Which of P, Q, G, T1 and T2 are needed: 6 electrons in 7 orbitals of the singlet [CH3][Ga] with its C–Ga bond stretched to 5.05 Å

The singlet CH₃Ga (SMILES [CH3][Ga]), with its C–Ga bond stretched from 2.14 to 5.05 Å. Its heavy atoms lie along y. Bond lengths in Å: C–H5 1.10. We keep 6 electrons in 7 localized RHF/def2-SVP orbitals, and freeze the other 34. Filled in the mean field: 1 = σ(C–H5), 2 = s(Ga), 3 = σ(C–Ga). Empty: 4 = px(Ga), 5 = pz(Ga), 6 = σ*(C–Ga), 7 = σ*(C–H5).

H = Σ h_pq E_pq + ½ Σ (pq|rs)(E_pq E_rs − δ_qr E_ps), where E_pq = a_p†a_q + b_p†b_q, and a and b annihilate up and down electrons. Our bounds are for this finite model, defined by these rounded integrals, with h_pq = h_qp, (pq|rs) = (qp|rs) = (rs|pq) and all others zero. Repulsion integrals under 2 were replaced by their mean field. All energies are in millihartree.
h11 = −2070, h22 = −1419, h33 = −1550, h44 = −1082, h55 = −1081, h66 = −1282, h77 = −1251, h12 = 4, h13 = −148, h14 = 2, h16 = 20, h17 = −129, h23 = −29, h24 = −3, h26 = 54, h36 = −255, h37 = −59, h47 = −1, h67 = −22
(11|11) = 674, (11|22) = 98, (11|33) = 333, (11|44) = 97, (11|55) = 97, (11|66) = 206, (11|77) = 620, (22|22) = 379, (22|33) = 159, (22|44) = 327, (22|55) = 327, (22|66) = 267, (22|77) = 97, (33|33) = 379, (33|44) = 150, (33|55) = 150, (33|66) = 253, (33|77) = 346, (44|44) = 317, (44|55) = 281, (44|66) = 233, (44|77) = 97, (55|55) = 317, (55|66) = 233, (55|77) = 96, (66|66) = 265, (66|77) = 212, (77|77) = 622
(13|13) = 20, (16|16) = 11, (17|17) = 150, (23|23) = 13, (24|24) = 69, (25|25) = 69, (26|26) = 50, (34|34) = 4, (35|35) = 4, (36|36) = 117, (37|37) = 21, (45|45) = 18, (46|46) = 13, (56|56) = 13, (67|67) = 10
(11|13) = 36, (11|14) = −2, (11|16) = −32, (11|17) = −7, (11|23) = 6, (11|24) = 2, (11|26) = −12, (11|36) = 139, (11|37) = 32, (11|67) = 9, (22|13) = −5, (22|16) = 15, (22|17) = 5, (22|23) = −5, (22|26) = 3, (22|36) = −82, (33|12) = −2, (33|13) = 25, (33|16) = 2, (33|17) = 71, (33|23) = 8, (33|26) = −16, (33|36) = 126, (33|37) = 6, (44|13) = −4, (44|16) = 12, (44|17) = 4, (44|26) = −3, (44|36) = −66, (55|13) = −4, (55|16) = 12, (55|17) = 4, (55|26) = −3, (55|36) = −66, (66|13) = 6, (66|16) = 7, (66|17) = 37, (66|23) = 4, (66|26) = −9, (66|36) = 5, (66|37) = 2, (66|67) = −2, (77|13) = 29, (77|14) = −2, (77|16) = −30, (77|23) = 6, (77|26) = −12, (77|36) = 148, (77|37) = 24, (77|67) = 5
(12|23) = −2, (12|26) = 4, (13|16) = 9, (13|17) = 11, (13|36) = 17, (13|37) = 16, (13|67) = 10, (16|17) = 5, (16|36) = −8, (16|37) = 7, (16|67) = 6, (17|36) = 42, (17|67) = −12, (23|26) = −25, (23|36) = 2, (24|46) = −3, (25|56) = −3, (26|36) = −3, (34|46) = −7, (35|56) = −7, (36|37) = 5, (37|67) = 13

We want the energy E of the lowest singlet to within 4. In which order should the standard conditions be added, and which make others redundant? The variational 2-RDM (two-electron reduced density matrix) lower bound, or bootstrap, is a semidefinite program. Its unknowns are the one- and two-body moments (expectation values), and it minimizes ⟨H⟩ under conditions that the true state meets. The moments that it finds, the minimizer, need not be those of any state. They can be taken real, and averaged over spin rotations and the changes of orbitals' signs that leave H unchanged. They obey the sum rules ⟨N⟩ = 6, ⟨E_pq N⟩ = 6⟨E_pq⟩ and ⟨S²⟩ = 0, with ⟨b_p†a_q S₊⟩ = 0 since S₊ = Σ a_p†b_p annihilates a singlet. The usual conditions are ⟨O†O⟩ ≥ 0 for every O that removes two electrons (the P condition), adds two (Q) or moves one (G), and each splits into a singlet and a triplet block by the spin of O. We start with Q alone. We leave aside doublet T2, which is by far the largest block. At each step we try several further conditions, and keep the cheapest that meets the target, or else the cheapest that gains at least two thirds as much as the best.

For orbital 1, say, α1 = a1†a1, β1 = b1†b1, α1′ = 1 − α1, n1 = E11, m1 = 2 − n1, S1 is its spin, and z1, s1 and d1 project on zero, single and double occupation. A configuration lists the number of electrons in each orbital. The upper bound comes from a truncated configuration-interaction (CI) trial state, here multireference CISD (up to two electrons moved from 2220000, 2200020 or 2210010), at −6452.617. Its main configurations, with their weights rounded down, are 2220000 65.3%, 2200020 19.9%, 2210010 9.5%, 1210020 1.3%, 2022000 0.76%, 2020200 0.75%. We build several such states with the help of full CI, which is affordable here, and pick one with a small error. Full CI also guides the search, by showing how much is left to gain. Numbers are computed in floating point unless they are called proved. Proved bounds are rounded outwards. Unproved energies and gains can be off by 1 in their last digit, as we round them so that they add up. Working uses the printed numbers, an expectation value given without working uses the unrounded moments, and a 0 may be a small number rounded.

Step 1. Q alone gives −10799.345, which leaves a gap of 4346.728. We show a few of the moments, rounded, in units of 10⁻³. We mostly pick ones that differ a lot from the trial state's, or that a test below depends on.
moment | meaning | trial state | minimizer
d5 | pz(Ga) doubly occupied | 11 | −3000
d7 | σ*(C–H5) doubly occupied | 8 | −2979
n5 | electrons in pz(Ga) | 22 | −2000
n5n7 | electrons in pz(Ga) times electrons in σ*(C–H5) | 0 | 15893
S5·S7 | spin correlation of pz(Ga) and σ*(C–H5) | 0 | −2984
E71 | an electron from σ(C–H5) to σ*(C–H5) | 45 | −275
E73 | an electron from σ(C–Ga) to σ*(C–H5) | −4 | −98
Against the trial state, the minimizer changes the terms of H that move no electrons by −4528.39. Among the others, it saves most on moving an electron from σ(C–H5) to σ*(C–H5) (−28.59).

To find the numbered tests, we scan thousands of simple inequalities at the minimizer, and pick a few that it breaks, favouring short ones with a large estimated gain.

(1) X = α5 − α7 − β7 takes integer values, so X(X − 1) ≥ 0.
⟨½X(X − 1)⟩ = ⟨α7 + β7 − α5α7 − α5β7 + α7β7⟩ = −989 + (−989) − 2979 − 4968 + (−2979) = −12904, which is impossible. The trial state gives 25.8.

(2) This tests a diagonal element of P on σ*(C–H5), with u = a7b7.
⟨u†u⟩ = ⟨α7β7⟩ = ⟨d7⟩ = −2979, which is impossible. The trial state gives 7.7.

Erdahl's T1 condition is ⟨O†O + OO†⟩ ≥ 0 for any sum O of products of three annihilators. The three-body terms cancel. T2 is like T1, but for products of a creator followed by two annihilators. Doublet or quartet limits O to that spin.
A condition's cost is its number of Lagrange multipliers: one for an equation or inequality, and r(r + 1)/2 for each spin block with r rows, which makes 3724 for P, Q and G. Its least eigenvalue is that of its matrix at the current minimizer, in the moments' units, with a row for each distinct product of operators. Its gain is the rise in the bound when we add it and solve again.
condition | cost | least eigenvalue | gain
singlet P | 406 | −3000 | 3060.204
triplet P | 231 | −1000 | 2849.534
singlet G | 1225 | −12000 | 4308.813
triplet G | 1225 | −6000 | 3067.340
doublet T1 | 6328 | −3000 | 3754.546
quartet T1 | 630 | −1000 | 2281.701
quartet T2 | 10878 | −6000 | 4132.373
We keep singlet P, and the gap falls to 1286.524.

Step 2.
moment | meaning | trial state | minimizer
m1n7 | holes in σ(C–H5) times electrons in σ*(C–H5) | 33 | 1491
m3n7 | holes in σ(C–Ga) times electrons in σ*(C–H5) | 11 | 939
n5n7 | electrons in pz(Ga) times electrons in σ*(C–H5) | 0 | 4129
S5·S7 | spin correlation of pz(Ga) and σ*(C–H5) | 0 | 1030
E63 | an electron from σ(C–Ga) to σ*(C–Ga) | −157 | −80
With K = n4 + n5 + n6 + n7 electrons excited, ⟨K(K − 1)⟩/⟨K⟩ would be 1 for double excitations alone. It is 0.94 in the trial state and 1.61 in the minimizer, whose excitations come in larger bunches.

(3) This tests the amplitude for moving an electron from σ(C–Ga) to σ*(C–Ga) with the T1 operators u = a1a3a7 and v = a1a6a7, writing (u,v) for ⟨u†v + vu†⟩.
(u,u) = ⟨α1α3α7 + α1′α3′α7′⟩ = ⟨½ n7 + ¼ m1m3 − ¼ m1n7 − ¼ m3n7 + ⅓ S1·S3 + ⅓ S1·S7 + ⅓ S3·S7⟩ = ½(8) + ¼(621) − ¼(1491) − ¼(939) + ⅓(−114) + ⅓(−369) + ⅓(−232) ≈ −687, which is already impossible
(v,v) = ⟨α1α6α7 + α1′α6′α7′⟩ = ⟨½ m1 − ¼ m1n6 − ¼ m1n7 + ¼ n6n7 + ⅓ S1·S6 + ⅓ S1·S7 + ⅓ S6·S7⟩ = ½(1004) − ¼(2) − ¼(1491) + ¼(−144) + ⅓(−219) + ⅓(−369) + ⅓(−41) ≈ −117, which is already impossible
(u,v) = ⟨−a6†a3α1′ + a6†a3α7⟩ = ⟨−⅙ E63m1 + ⅙ E63n7 − ⅙ E61E13 − ⅙ E73E67⟩ = −⅙(1106) + ⅙(−881) − ⅙(238) − ⅙(875) ≈ −517
For O = 2u + v, (O,O) = 4(−687) + (−117) + 4(−517) = −4933, which is impossible. The trial state gives 0.

(4) X = m1 − n7, or 2 less the electrons in σ(C–H5) and σ*(C–H5), takes integer values, so X² ≥ X.
⟨X⟩ = ⟨m1 − n7⟩ = 1004 − 8 = 996
⟨X²⟩ = ⟨m1 + n7 + 2 z1 + 2 d7 − 2 m1n7⟩ = 1004 + 8 + 2(13) + 2(0) − 2(1491) = −1944
⟨½X(X − 1)⟩ = ½(−1944) − ½(996) = −1470, which is impossible. The trial state gives 0.6.

condition | cost | least eigenvalue | gain
triplet P | 231 | −652 | 639.923
singlet G | 1225 | −2646 | 1265.657
triplet G | 1225 | −765 | 307.147
doublet T1 | 6328 | −750 | 1277.681
quartet T1 | 630 | −999 | 1112.244
quartet T2 | 10878 | −1176 | 1244.534
We keep quartet T1, and the gap falls to 174.280.

Step 3.
moment | meaning | trial state | minimizer
m1 | holes in σ(C–H5) | 36 | 642
n7 | electrons in σ*(C–H5) | 18 | 598
m1n7 | holes in σ(C–H5) times electrons in σ*(C–H5) | 33 | 1207
m3n7 | holes in σ(C–Ga) times electrons in σ*(C–H5) | 11 | 1015
E63 | an electron from σ(C–Ga) to σ*(C–Ga) | −157 | 179
⟨K(K − 1)⟩/⟨K⟩ is 2.44, against 0.94 in the trial state.

(5) An odd number of electrons in σ(C–H5) and σ(C–Ga) leaves a net spin. With Y = m1 + m3 − 2 n7 − 1 and T = S1 + S3, Y + 2Tz is odd, so its square is at least 1, and averaging over rotations gives 3Y² + 4T² ≥ 3.
⟨Y²⟩ = ⟨1 − m1 − m3 + 8 n7 + 2 z1 + 2 z3 + 8 d7 + 2 m1m3 − 4 m1n7 − 4 m3n7⟩ = 1000 − 642 − 1053 + 8(598) + 2(11) + 2(156) + 8(6) + 2(972) − 4(1207) − 4(1015) = −2473
⟨T²⟩ = ⟨¾ s1 + ¾ s3 + 2 S1·S3⟩ = ¾(620) + ¾(740) + 2(109) = 1238
⟨3Y² + 4T² − 3⟩ = 3(−2473) + 4(1238) − 3000 = −5467, which is impossible. The trial state gives 144.

(6) This tests a diagonal element of T1 on σ(C–H5) and σ*(C–H5), with u = a1a7b7.
(u,u) = ⟨α1α7β7 + α1′α7′β7′⟩ = ⟨½ m1 + d7 − ½ m1n7⟩ = ½(642) + 6 − ½(1207) = −276.5, which is impossible. The trial state gives 9.

condition | cost | least eigenvalue | gain
triplet P | 231 | −45 | 6.466
singlet G | 1225 | −798 | 158.840
triplet G | 1225 | −346 | 8.873
doublet T1 | 6328 | −459 | 167.637
quartet T2 | 10878 | −535 | 144.850
The last addition has cut the gain of triplet P from 639.923 to 6.466. We keep singlet G, and the gap falls to 15.440.

Step 4.
moment | meaning | trial state | minimizer
z2 | s(Ga) empty | 23 | 73
m1n7 | holes in σ(C–H5) times electrons in σ*(C–H5) | 33 | 47
S3·S4 | spin correlation of σ(C–Ga) and px(Ga) | 0 | −63
S3·S5 | spin correlation of σ(C–Ga) and pz(Ga) | 0 | −58
E52² | a pair from s(Ga) to pz(Ga) | −205 | −318
Against the trial state, the minimizer changes the terms of H that move no electrons by +14.60. Among the others, it saves most on moving a pair from s(Ga) to pz(Ga) (−7.79), then a pair from σ(C–H5) to σ*(C–H5) (−7.68), then a pair from s(Ga) to px(Ga) (−7.59).
⟨K(K − 1)⟩/⟨K⟩ is 1.31, against 0.94 in the trial state.

(7) This tests the spins and occupations of σ(C–H5) and σ*(C–H5) with the P operators u = a1b7 and v = b1a7.
⟨u†u⟩ = ⟨α1β7⟩ = ⟨½ n7 − ¼ m1n7 − ⅓ S1·S7⟩ = ½(18) − ¼(47) − ⅓(−5) ≈ −1.1, which is already impossible
⟨v†v⟩ = ⟨β1α7⟩ = ⟨½ n7 − ¼ m1n7 − ⅓ S1·S7⟩ = ½(18) − ¼(47) − ⅓(−5) ≈ −1.1, which is already impossible
⟨u†v⟩ = ⟨−a1†b7†b1a7⟩ = ⟨⅔ S1·S7⟩ = ⅔(−5) ≈ −3.3
For O = u + v, ⟨O†O⟩ = −1.1 + (−1.1) + 2(−3.3) = −8.8, which is impossible. The trial state gives 0.6.

(8) This tests the spins and occupations of s(Ga) with the G operators u = α2′ and v = β2′.
⟨u†u⟩ = ⟨α2′⟩ = ⟨½ m2⟩ = ½(87) = 43.5
⟨v†v⟩ = ⟨β2′⟩ = ⟨½ m2⟩ = ½(87) = 43.5
⟨u†v⟩ = ⟨α2′β2′⟩ = ⟨z2⟩ = 73
For O = u − v, ⟨O†O⟩ = 43.5 + 43.5 − 2(73) = −59, which is impossible. The trial state gives 1.2.

condition | cost | least eigenvalue | gain
triplet P | 231 | −4.6 | 1.050
triplet G | 1225 | −38 | 10.626
doublet T1 | 6328 | −27 | 10.949
quartet T2 | 10878 | −39 | 13.456
The last addition has raised the gain of triplet G from 8.873 to 10.626. We keep quartet T2, and the gap falls to 1.984.

That meets the target. Have later blocks made earlier ones redundant? We try without each, as long as one of P, Q and G stays whole to keep the moments bounded.
without | cost saved | gap
singlet P | 406 | 4.556
quartet T1 | 630 | 2.157
singlet G | 1225 | 29.430
quartet T2 | 10878 | 15.440
We drop quartet T1, the most costly that the target can spare.

without | cost saved | gap
singlet P | 406 | 5.270
singlet G | 1225 | 41.990
quartet T2 | 10878 | 20.867
The target needs each of these.

T2′ extends T2 by letting each of its two squares add its own single annihilators, on any of the same orbitals, to O.
We are left with singlet Q, triplet Q, singlet P, singlet G and quartet T2, which cost 13146 and leave 2.157. For comparison, P, Q and G leave 5.572, and all nine blocks leave 1.739. Adding all of T2′ to those, at a cost of 74781, would leave 1.147.

For the conditions that we kept, the Lagrange multipliers write H as a constant plus terms with nonnegative expectation values (a sum-of-squares certificate, too long to print). Rounding them and the trial state, checking in exact arithmetic and rounding the result outwards proves −6454.775 ≤ E ≤ −6452.617.
Evaluating the certificate in the trial state shows where the remaining gap is, rounded so as to add up: 0.931 in singlet Q, 0.310 in singlet P, 0.574 in singlet G and 0.342 in quartet T2. The other condition has under 0.001. Full CI gives −6453.730, so 1.113 of the gap is the trial state's own error.